Ground-state energy in 6 dimensions of matter with the softened repulsion 1/(r² + 1)^(7/2)

Identical classical particles lie in 6 dimensions at mean density 1, with the pair energy v(r) = 1/(r² + 1)^(7/2). Bound e₀, the infimum of the energy per particle e over all periodic configurations, with any cell and any number of particles in it.

Bounds are rounded outwards (lower ones down, upper ones up). Gaps come from the printed bounds, and shares of the slack are rounded so that they add up.

The potential is a mixture of Gaussians, v = ∫ exp(−τr²) dμ with dμ = τ^(5/2) exp(−τ) dτ/Γ(7/2). Each is positive and has a positive transform, so it contributes at least the larger of 0 and [(π/τ)³ − 1]/2. So split v at τ = π into the narrow part s and the wide part w, with ŵ(k) = ∫₀^π (π/τ)³ exp(−π²k²/τ) dμ. Poisson summation gives
e = b + ½ Σ n s(r) + ½ Σ m ŵ(k),
where n is the mean number of partners at distance r, m ≥ 0 is the Bragg intensity at |k| > 0 (1 for each reciprocal vector of a lattice), and transforms use exp(−2πik·x). Both sums are nonnegative, as in Onsager's argument, so e₀ ≥ b = [ŵ(0) − w(0)]/2 ≈ (16.335117 − 0.4929)/2, which rounds down to 7.921108.

The lowest six of 8 crystals, with both sums taken over all shells and their tails bounded:
crystal | first two r (n) | ½ Σ n s | first two k (m) | ½ Σ m ŵ | e, at most
E₆* | 1.265 (54), 1.55 (72) | 0.02272 | 1.29 (72), 1.825 (270) | 0.03282 | 7.97665
E₆ | 1.29 (72), 1.825 (270) | 0.022492 | 1.265 (54), 1.55 (72) | 0.033364 | 7.97697
D₆⁺ | 1.225 (32), 1.414 (60) | 0.02377 | 1.225 (32), 1.414 (60) | 0.03521 | 7.98009
D₆* | 1.122 (12), 1.375 (64) | 0.02624 | 1.26 (60), 1.782 (252) | 0.03704 | 7.98439
D₆ | 1.26 (60), 1.782 (252) | 0.025015 | 1.122 (12), 1.375 (64) | 0.040200 | 7.98633
A₆* | 1.089 (14), 1.406 (42) | 0.03176 | 1.203 (42), 1.701 (210) | 0.04547 | 7.99834

The sums can't both be small. For any radial Schwartz function g, Σ n g(r) − Σ m ĝ(k) = ĝ(0) − g(0), so g ≤ s and ĝ ≥ −ŵ give Cohn and Kumar's bound e₀ ≥ b + [ĝ(0) − g(0)]/2. One shell, the same in r and k, satisfies this identity for every cubic in x = πr² times e⁻ˣ if 2x² − 15x + 20 = 0 and n = m = eˣ/((2/3)x − 1). The larger root is x = 5.766, so r = 1.3547 and n = 112.2. A cubic can thus gain at most (112.2/2)(0.0003345 + 0.0004743), which rounds up to 0.0454. With x = πr² and y = πk², the transform takes x, x², x³ times e⁻ˣ to 3 − y, 12 − 8y + y², 60 − 60y + 15y² − y³ times e⁻ʸ. So
g = (−0.0768 + 0.00326x + 0.0181x² − 0.00229x³) e⁻ˣ has
ĝ = (0.01278 − 0.01066y − 0.01625y² + 0.00229y³) e⁻ʸ.
Interval arithmetic proves both inequalities for this pair, which gains 0.04479: e₀ ≥ 7.965.

Optimized polynomials, verified in the same way. Gaps are relative to the correlation energy, 0.2917, by which the upper bound undercuts the 8.2683 of uncorrelated particles. The shells (uncertified) are the first with a weight over 0.001 in the relaxed optimum, the cheapest n, m ≥ 0 that obey Poisson's formula to that degree. No configuration need have them.
degree | r (n) | k (m) | lower bound | gap | seconds
3 | 1.355 (112) | 1.355 (112) | 7.9664 | 3.5% | 0.06
7 | 1.321 (89), 2 (670) | 1.321 (89), 2 (670) | 7.97151 | 1.8% | 0.08
11 | 1.316 (86.1), 1.957 (518) | 1.317 (86.1), 1.957 (518) | 7.97216 | 1.5% | 0.1
19 | 1.315 (85.3), 1.943 (470) | 1.315 (85.3), 1.943 (470) | 7.97234 | 1.5% | 0.2
31 | 1.315 (85.3), 1.942 (467) | 1.315 (85.3), 1.942 (467) | 7.97235 | 1.5% | 0.2
So 7.97235 ≤ e₀ ≤ 7.97665.

On the E₆* crystal, the slack n (s − g)/2 or m (ŵ + ĝ)/2 of the last g is shared as 19.7% at r = 1.265, 53.5% at r = 1.55, 1.6% at r = 2.001, 6.5% at k = 1.29, 13.1% at k = 1.825, 2.8% at k = 2.235 and 2.8% farther out.

With the g of degree 31, Σ n (s − g) is at most twice the gap of 0.00430 in any configuration at least as good as the best crystal here. For r ≤ 1.05, s − g ≥ 0.0029, so a particle averages at most 3.0 partners there, where an ideal gas has 6.9.